Bosons with frustrated hopping on the hexagonal close-packed lattice at filling 2/3

Each site of the infinite hexagonal close-packed lattice holds any number of bosons, n = b†b. A site has 6 in-plane bonds and 6 interlayer bonds.
H = Σ_in-plane K_ij + ½ Σ_interlayer K_ij + Σ u_i, with K_ij = b_i†b_j + h.c. and u = 4n(n − 1).
Bound e, the lowest energy per site at mean density ⟨n⟩ = 2/3.

Bounds and percentage ranges are rounded outwards (lower ends down, upper ends up). Gaps and other percentages come from the printed numbers.

Anderson's bound writes H as a sum of overlapping cluster Hamiltonians h, each at least its lowest level. A chemical potential handles the density: replacing u by v = u + 5.44n shifts e by 272/75. Each h conserves N = Σ n, so small N can be diagonalized (levels at or near the minimum are rounded down, to certified floors). For the tail of large N, h is bounded by a sum of one-site floors, since ±K_ij ≤ n_i + n_j.
An in-plane bond has h = K₁₂ + (1/9)(v₁ + v₂). On |0, 2⟩, |1, 1⟩, |2, 0⟩ it is [472/225, √2, 0; √2, 272/225, √2; 0, √2, 472/225]. For N = 0…2 the lowest levels are 0, −0.3956, −0.3955. For whole n the floor is (4/9)n² − 0.84n ≥ 0.49n − 797/900 on each end, so h ≥ 0.49N − 797/450, which is at least −0.3012 from N = 3 on.
An interlayer bond has 1/2 times the h of an in-plane bond.
So e ≥ −272/75 + 3 × (−0.3956) + 3 × (−0.1978) ≥ −5.407.

Trial states bound e from above. The best Gutzwiller product of one-site states that was found has probabilities P(0), P(1), … ≈ 0.385, 0.564, 0.050, 0.001, <0.001, … with |⟨b⟩| = 0.72; its phases are optimized over a 4-site cell. From its unrounded amplitudes, on-site energy 0.421 and hopping −1.534 give e ≤ −1.113. Products of clusters of 2 sites, holding 1/6 of the in-plane bonds, give −1.139. Those of 3 and 2 sites, holding 1/4 of the in-plane bonds and 1/24 of the interlayer bonds, give −1.146. Those of 4 sites, holding 5/12 of the in-plane bonds, give −1.166.

In the table, a cluster's bonds first have equal weights within a class, each with its share of its ends. Then each u, n and bond gets its own weight. The chemical potential is optimized for every entry. Sectors up to the listed N are certified one by one. A 4-clique is four mutually bonded sites. Gaps from the reweighted bounds to −1.166 are relative to T = 1.55, the size of the hopping energy in the cluster product.
clusters | sites | N ≤ | states in the largest sector | e ≥ (equal) | e ≥ (reweighted) | gap | seconds
bonds | 2, 2 | 24 | 25 | −5.407 | −5.407 | 274% | 0.2
pairs of adjacent bonds of one class | 3, 3 | 5 | 21 | −5.277 | −5.269 | 265% | 0.2
triangles | 3, 3, 3 | 8 | 45 | −2.681 | −2.390 | 79% | 0.5
4-cliques | 4 | 13 | 560 | −1.798 | −1.755 | 38% | 1

Once averaged over the lattice's symmetries, a state has the same ⟨n⟩, ⟨u⟩ and ⟨K⟩ throughout each class, and reweighting exploits that. The optimum of the equally weighted 4-cliques has these uncertified averages:
part | averages | its best share of the class's u or K
α: 1 site of degree 3 | ⟨n⟩ = 0.19, ⟨u⟩ = 0.004 | 0.11
β: 3 sites of degree 3 | ⟨n⟩ = 0.76, ⟨u⟩ = 0.38 | 0.89
3 interlayer bonds α–β | ⟨K⟩ = −0.17 | 1.00
3 in-plane bonds β–β | ⟨K⟩ = −0.62 | 1.00
After reweighting, ⟨u⟩ = 0.25 on sites, ⟨K⟩ = −0.29 on interlayer bonds and ⟨K⟩ = −0.52 on in-plane bonds. Leaving the weights of n or of u unoptimized gives −1.768 or −1.759. With all weights free, also making equivalent sites agree on every P(n) up to n = 4 gives −1.754. At the reweighted optimum (−1.755) the 4-site cluster has N = 2, 3 and 4 with weights 0.61, 0.11 and 0.28, and P(n) ≈ 0.364, 0.606, 0.030, <0.001, … on a site of degree 3, against 0.380, 0.573, 0.046, 0.001, <0.001, … in the cluster product. Thus −1.754 ≤ e ≤ −1.166, and the Gutzwiller bound is too high by 3.4% to 42% of T.

With the hopping scaled by s, using reweighted 4-cliques:
s | e ≥ | Gutzwiller e ≤ | its largest |⟨b⟩|
1/4 | −0.350 | −0.190 | 0.54
1/2 | −0.787 | −0.438 | 0.61
3/4 | −1.261 | −0.749 | 0.67
5/4 | −2.261 | −1.511 | 0.74
3/2 | −2.775 | −1.934 | 0.76
2 | −3.818 | −2.821 | 0.78
As e is concave in s, the true hopping energy at s = 1 is at least (−3.818 + 1.166)/1 = −2.652 and at most (−1.166 + 0.35)/0.75 = −1.088.